Metropolis dynamics of an Ising chain with second-neighbour coupling

Each site of an infinite chain has a spin + or −. A configuration's weight has a factor 4 for each pair of equal neighbours and 1/3 for each equal pair at distance 2. Each site flips at the rate min(1, new weight/old weight). Bound the generator's gap Δ in equilibrium.

All bounds are rounded outwards (lower ones down, upper ones up). The percentage width comes from the printed bounds, as does the percentage after “at least”, which is rounded down.

Minus the generator is H = Σhᵢ, where hᵢ flips site i (the dot), and is a projector times the sum g of its two rates:
context | + → − | − → + | g
++·++ | 9/16 | 1 | 25/16
++·+− −+·++ | 1/16 | 1 | 17/16
++·−+ +−·++ | 1 | 1/9 | 10/9
++·−− +−·+− −+·−+ −−·++ | 1 | 1 | 2
+−·−+ | 1 | 1/144 | 145/144
+−·−− −−·−+ | 1 | 1/16 | 17/16
−+·+− | 1/144 | 1 | 145/144
−+·−− −−·+− | 1/9 | 1 | 10/9
−−·−− | 1 | 9/16 | 25/16

Path coupling gives Δ ≥ κ if a one-site difference between two copies always heals faster, by κ, than it spreads. It spreads to a neighbour at the difference of that neighbour's two flip rates. The worst contexts, one for each net rate:
context | healing rate | spreading rates at offsets −2,−1,1,2 | net
+−−+·−++− | 2 | 8/9, 8/9, 8/9, 8/9 | −14/9
++−−·−++− | 17/16 | 8/9, 15/16, 0, 8/9 | −119/72
++−−·+−−+ | 10/9 | 8/9, 5/48, 8/9, 8/9 | −239/144
++−−·−−++ | 25/16 | 8/9, 15/16, 15/16, 8/9 | −301/144
++++·−++− | 10/9 | 1/2, 15/16, 8/9, 8/9 | −101/48
So it fails.

On 2 free sites (in parentheses) between fixed ones, the slowest blocks of H are
++(++,+−,−+,−−)++ (and 1 more with this spectrum): [[162,−81,−81,0], [−144,288,0,−144], [−144,0,288,−144], [0,−16,−16,32]]/144, characteristic polynomial x(x − 2)(72x² − 241x + 115), eigenvalues 0, 0.576, 2, 2.77
++(++,+−,−+,−−)+− (and 3 more with this spectrum): [[90,−9,−81,0], [−144,288,0,−144], [−144,0,288,−144], [0,−16,−144,160]]/144, characteristic polynomial x(x − 2)(72x² − 269x + 175), eigenvalues 0, 0.839, 2, 2.90
+−(++,+−,−+,−−)+− (and 1 more with this spectrum): [[145,−1,−144,0], [−144,288,0,−144], [−16,0,32,−16], [0,−1,−144,145]]/144, characteristic polynomial x(144x − 145)(1296x² − 4185x + 3170), eigenvalues 0, 145/144, 1.21, 2.02
+−(++,+−,−+,−−)−+ (and 1 more with this spectrum): [[32,−16,−16,0], [−16,32,0,−16], [−16,0,32,−16], [0,−1,−1,2]]/16, characteristic polynomial x(x − 2)(8x² − 33x + 19), eigenvalues 0, (33 − √481)/16, 2, (33 + √481)/16

On 3 free sites, the slowest blocks of H are
++(+++,++−,+−+,+−−,−++,−+−,−−+,−−−)++ (and 1 more with this spectrum): [[243,−81,−81,0,−81,0,0,0], [−144,297,0,−144,0,−9,0,0], [−144,0,432,−144,0,0,−144,0], [0,−16,−16,176,0,0,0,−144], [−144,0,0,0,297,−9,−144,0], [0,−144,0,0,−144,432,0,−144], [0,0,−16,0,−16,0,176,−144], [0,0,0,−144,0,−1,−144,289]]/144, eigenvalues 0, 0.722, 1.11, 2.18, 2.45, …
++(+++,++−,+−+,+−−,−++,−+−,−−+,−−−)+− (and 3 more with this spectrum): [[171,−9,−81,0,−81,0,0,0], [−144,297,0,−144,0,−9,0,0], [−144,0,432,−144,0,0,−144,0], [0,−16,−144,304,0,0,0,−144], [−144,0,0,0,289,−1,−144,0], [0,−144,0,0,−144,432,0,−144], [0,0,−16,0,−16,0,48,−16], [0,0,0,−144,0,−1,−144,289]]/144, eigenvalues 0, 0.621, 0.954, 2.04, 2.29, …

The transfer matrix on ++, +−, −+, −− is [[4,3,0,0], [0,0,1,12], [12,1,0,0], [0,0,3,4]]/3. From (9x² − 9x + 32)(9x² − 15x − 32) = 0 its top eigenvalue is (5 + 3√17)/6, with left vector (1, 0.3904, 0.3904, 1) and right (1, 1.562, 1.562, 1). Unrounded, these give P(+++) = 0.143, P(++−) = 0.168, P(+−+) = 0.0218, P(+−−) = 0.168, P(−++) = 0.168, P(−+−) = 0.0218, P(−−+) = 0.168, P(−−−) = 0.143, which add up to 1 before rounding.

Upper bounds. A test function Σₓe^(ikx)uₓ gives Δ ≤ f/S, its Dirichlet form over its variance, per site. Below, [w] is 1 where the string w occurs and 0 elsewhere. For u = spin at k = π/3, f sums probability × rate × |change|² over one direction of each move that contributes: +(−→+)+ 0.02180 × 1 × 4; ++(−→+)−+ 0.07998 × 1/9 × 4; ++(−→+)−− 0.06829 × 1 × 4; −+(−→+)− 0.01929 × 1 × 4; +−(−→+)++ 0.07998 × 1/9 × 4; +−(−→+)+− 0.01041 × 1 × 4; +−(−→+)−+ 0.04163 × 1/144 × 4; +−(−→+)−− 0.03555 × 1/16 × 4; −−(−→+)+ 0.07718 × 1 × 4; −−(−→+)−+ 0.03555 × 1/16 × 4; −−(−→+)−− 0.03035 × 9/16 × 4. S is the Fourier sum of the covariances at all distances, and both come from unrounded values. The best few distinct bounds from each length of string, with k the best multiple of π/2 or π/3 for each u:
u | mean | covariance at distance 0, 1, … | k | S | f | Δ ≤
spin | 0 | 1.00, 0.243, −0.340 | π/3 | 2.015 | 0.9462 | 0.470
[++] | 0.311 | 0.214, 0.0466, −0.0306 | π/3 | 0.4078 | 0.2584 | 0.634
[+−] | 0.189 | 0.154, −0.0359, −0.0333 | π/3 | 0.1560 | 0.1401 | 0.899
[+++] | 0.143 | 0.123, 0.0454, 0.00988 | π/3 | 0.195 | 0.236 | 1.22
[++−] | 0.168 | 0.139, −0.0281, −0.0281 | π/3 | 0.1590 | 0.1398 | 0.880
[++−−] | 0.148 | 0.126, −0.0220, −0.0220, −0.0220 | π/3 | 0.15848 | 0.14095 | 0.890
Optimizing u on 3, 4, 5, 7, 9 sites (4, 8, 16, 64, 256 parameters, 0.6 s) gives Δ ≤ 0.380, 0.365, 0.358, 0.355, 0.354 at k = 5π/12, 19π/48, 19π/48, 19π/48, 19π/48.

Lower bounds. Let εₘ be the least nonzero level of m consecutive terms with the worst fixed boundary. Terms more than 2 apart commute, so their products are ≥ 0, and ‖h‖ ≤ 2. Squaring the block and adding its translates, as Knabe did, then gives Δ ≥ (mεₘ − 2² × 2)/(m − 2), which no length below makes positive. More flexibly, a semidefinite program makes Σᵢⱼhᵢhⱼ/(m − |i − j|) − γΣhᵢ/m + Y⊗1 − 1⊗Y ≥ 0 on the block, where Y acts on the excited states of m − 1 terms, within each class of strings that they connect. Over all translates Y cancels and only distant products are missing, so H² ≥ γH and Δ ≥ γ.
m | largest matrix | εₘ ≥ | that boundary | unknowns in Y | γ | seconds
3 | 8 | 0.6212 | ++…+− | 96 | 0.141 | 0.09
4 | 16 | 0.4548 | ++…−− | 448 | 0.237 | 0.2
5 | 32 | 0.4820 | ++…−+ | 1920 | 0.301 | 3
6 | 64 | 0.4379 | ++…++ | 7936 | 0.320 | 77
7 | 128 | 0.4397 | ++…++ | – | not run | 0.2
8 | 256 | 0.4450 | ++…−− | – | not run | 0.8

What mattered at m = 5. Each version of that inequality is limited by a worst block state (uncertified), whose products at distance 0, 1, … add up to about the best γ, in units of its energy. With Y = 0 it has 15.6, 21.8, 25.2, 21.8, 15.6% of its energy on successive terms (averaged over degenerate states), whereas Y forces equal shares.
version | % of its energy in the leading contexts | products by distance | γ
Y = 0 | ++·−−: 12, −−·++: 12, ++·++: 12, −−·−−: 12, the rest: 52 | 1.4728, −0.5260, −0.9147, 0.0144, 0.0051 | 0.0516
no products beyond distance 2 | ++·−−: 14, −−·++: 14, ++·++: 10, −−·−−: 10, the rest: 52 | 1.519, −0.428, −0.859 | 0.232
full | ++·−−: 16, −−·++: 16, ++·++: 10, −−·−−: 10, the rest: 48 | 1.584, −0.436, −0.886, 0.024, 0.015 | 0.301

So 0.320 ≤ Δ ≤ 0.354, a width of 9.6% of the upper bound. The level ε₈ exceeds Δ by at least 25%.